Nine spin-polarized electrons on Haldane's sphere at 2l = 16 with Coulomb repulsion

N = 9 spin-polarized electrons share the 17 orbitals of one Landau level on a sphere, a finite shell with l = 8. That is the value 2l = (7/3) N − 5 of Jain's ν = 3/7 state. With n_m the number of pairs of angular momentum 2l − m (m odd), and Haldane's pseudopotentials V_m as coefficients,
H = 0.4759 n₁ + 0.3071 n₃ + 0.2503 n₅ + 0.221 n₇ + 0.2036 n₉ + 0.1927 n₁₁ + 0.1862 n₁₃ + 0.1828 n₁₅.
These are the rounded values for 1/r (in units of e²/εℓ) in the n = 0 Landau level, with r the chord in magnetic lengths ℓ and radius √8. There is no neutralizing background. Bound the ground-state energy E.

Bounds are rounded outwards (lower ones down, upper ones up), and the certificate's constant down. Gaps come from the printed numbers.

The 8 numbers n_m ≥ 0 sum to 36. Spread evenly over the pair states they give 10.595, the mean energy of all 24,310 states. The occupations 01111000001111100 of the L_z orbitals give E ≤ 10.106. An unrestricted determinant (0.1 s) gives E ≤ 10.041. The best vector in 910 occupation states (50 ms) gives E ≤ 9.827. Gaps to the best upper bound are given as shares of the 0.768 gained below that mean.

Minimizing ⟨H⟩ over mean n_m, under conditions that every state obeys, bounds E from below. The rank-k density multipole has the square G_k = 9 + 2 Σ R_k(m) n_m ≥ 0, where the 6j symbol in R_k(m) = 17(−1)^m{8 8 16−m; 8 8 k} makes it a polynomial in x = (16 − m)(17 − m)/144 − 1: R₁ = x, R₂ = (144 x² + x − 48)/95. The eight holes form h_m = n_m − (1/17) w_m ≥ 0 pairs in a channel of w_m states, so n₁ ≥ 31/17, n₃ ≥ 27/17, n₅ ≥ 23/17 and so on.
With G₁ alone, the minimum 8.860 has n₅ = 216/7 and n₇ = 36/7, where R₁ ≈ −0.083, −0.375 and G₁ = 0. Dually, with rounded multipliers, every V_m ≥ 0.2586 + 0.1005 R₁, and Σ R_k n_m ≥ −4.5, so E ≥ 36·0.2586 − 4.5·0.1005 ≥ 8.857.
With G₁ and G₂ alone, the minimum 9.410 has n₃ ≈ 16.61, n₅ ≈ 11.34 and n₁₅ ≈ 8.05, where R₂ ≈ −0.397, −0.496, 0.958 and G₁ = G₂ = 0. Dually, again with rounded multipliers, every V_m ≥ 0.2860 + 0.1503 R₁ + 0.0469 R₂, so E ≥ 36·0.2860 − 4.5·0.1972 ≥ 9.408.
With G₁, …, G₃ alone, the minimum 9.592 has n₁ ≈ 1.07, n₃ ≈ 19.67, n₉ ≈ 9.27 and n₁₁ ≈ 5.99, where R₃ ≈ −0.246, −0.373, 0.360, −0.039 and G₁ = G₂ = G₃ = 0.
With G₁, …, G₈ alone, the minimum 9.606 has n₁ ≈ 1.31, n₃ ≈ 18.71, n₅ ≈ 1.04, n₇ ≈ 0.616, n₉ ≈ 7.47 and n₁₁ ≈ 6.85, where R₈ ≈ −0.095, −0.354, 0.319, −0.291, 0.156, 0.136 and G₁ = G₂ = G₃ = G₇ = G₈ = 0.
Each row gives the bound, and the multipole that its minimum violates most, both from unrounded n_m.
conditions | E ≥ | gap | worst multipole | time
G_k, k ≤ 1 | 8.860 | 126% | G₂ = −25 | <1 ms
G_k, k ≤ 2 | 9.410 | 54% | G₃ = −16 | <1 ms
G_k, k ≤ 3 | 9.592 | 31% | G₉ = −4.6 | <1 ms
G_k, k ≤ 4 | 9.592 | 31% | G₉ = −4.6 | <1 ms
G_k, k ≤ 5 | 9.592 | 31% | G₉ = −4.6 | <1 ms
G_k, k ≤ 6 | 9.592 | 31% | G₉ = −4.6 | 1 ms
G_k, k ≤ 8 | 9.606 | 29% | G₉ = −5.2 | 1 ms
G_k, k ≤ 10 | 9.659 | 22% | all ≥ 0 | 2 ms
all G_k, holes | 9.660 | 22% | all ≥ 0 | 4 ms
Onsager's choice, subtracting the potential's own multipole expansion, gives 8.461 (gap 178%).

A rounded certificate for the full linear program subtracts
0.1097 G₁ + 0.0555 G₂ + 0.0166 G₃ + 0.0037 G₈ + 0.0121 G₉ + 0.0096 G₁₀ + 0.0041 h₁₅
from H, leaving the constant −1.86408 and pair energies ≥ 0.31995. So E ≥ 36·0.31995 − 1.86408 ≥ 9.654. The best trial state's excess of 0.173 over that sits, by unrounded values, in G₂ (37%), G₃ (28%), G₁₀ (13%), G₉ (12%) and G₈ (6%), with the other 4% in smaller terms. The unrounded certificate, which isn't printed, proves the stronger 9.660.

For cubic O, O†O + OO† has no three-body part, so it constrains the n_m too. Its positivity for O = a†a†a† (T1: 19 blocks up to 3×3, 40 ms) gives 9.762 (gap 8.5%). Adding O = a†a†a (T2: 23 blocks up to 8×8, 0.1 s) gives 9.807 (gap 2.6%). In all, 9.807 ≤ E ≤ 9.827, with the lower bound from the run with T2, whose own certificate isn't printed.

The mean n_m at each optimum, and the structure factor from all the unrounded n_m (uncertified):
m | x | spread evenly | linear program | + T1, T2 | best trial
1 | 0.67 | 8.21 | 2.14 | 3.68 | 3.84
3 | 0.26 | 7.15 | 15.47 | 11.85 | 11.68
5 | −0.08 | 6.09 | 4.20 | 5.91 | 5.69
7 | −0.38 | 5.03 | 2.22 | 3.55 | 3.74
9 | −0.61 | 3.97 | 5.33 | 4.48 | 4.58
11 | −0.79 | 2.91 | 4.22 | 4.00 | 4.03
13 | −0.92 | 1.85 | 2.24 | 2.02 | 1.95
15 | −0.99 | 0.79 | 0.18 | 0.51 | 0.49
G_k/9 for k = 1, …, 12, linear program: 0, 0, 0, 0.86, 2.33, 1.17, 0.41, 0, 0, 0, 0.43, 0.78.
+ T1, T2: 0.00, 0.11, 0.28, 0.90, 1.63, 0.87, 0.53, 0.31, 0.20, 0.23, 0.38, 0.57.
Best trial: 0.00, 0.13, 0.32, 0.84, 1.60, 0.88, 0.52, 0.30, 0.20, 0.26, 0.41, 0.57.

Adding ⟨H⟩ ≤ 9.827 and extremizing each quantity proves that every ground state has 3.66 ≤ ⟨n₁⟩ ≤ 3.99, 11.01 ≤ ⟨n₃⟩ ≤ 12.34, 9.99 ≤ ⟨G₅⟩ ≤ 17.04 and G₁ ≤ 0.212. As L(L + 1) = 72 G₁, its angular momentum is L ≤ 3, out of a possible 36.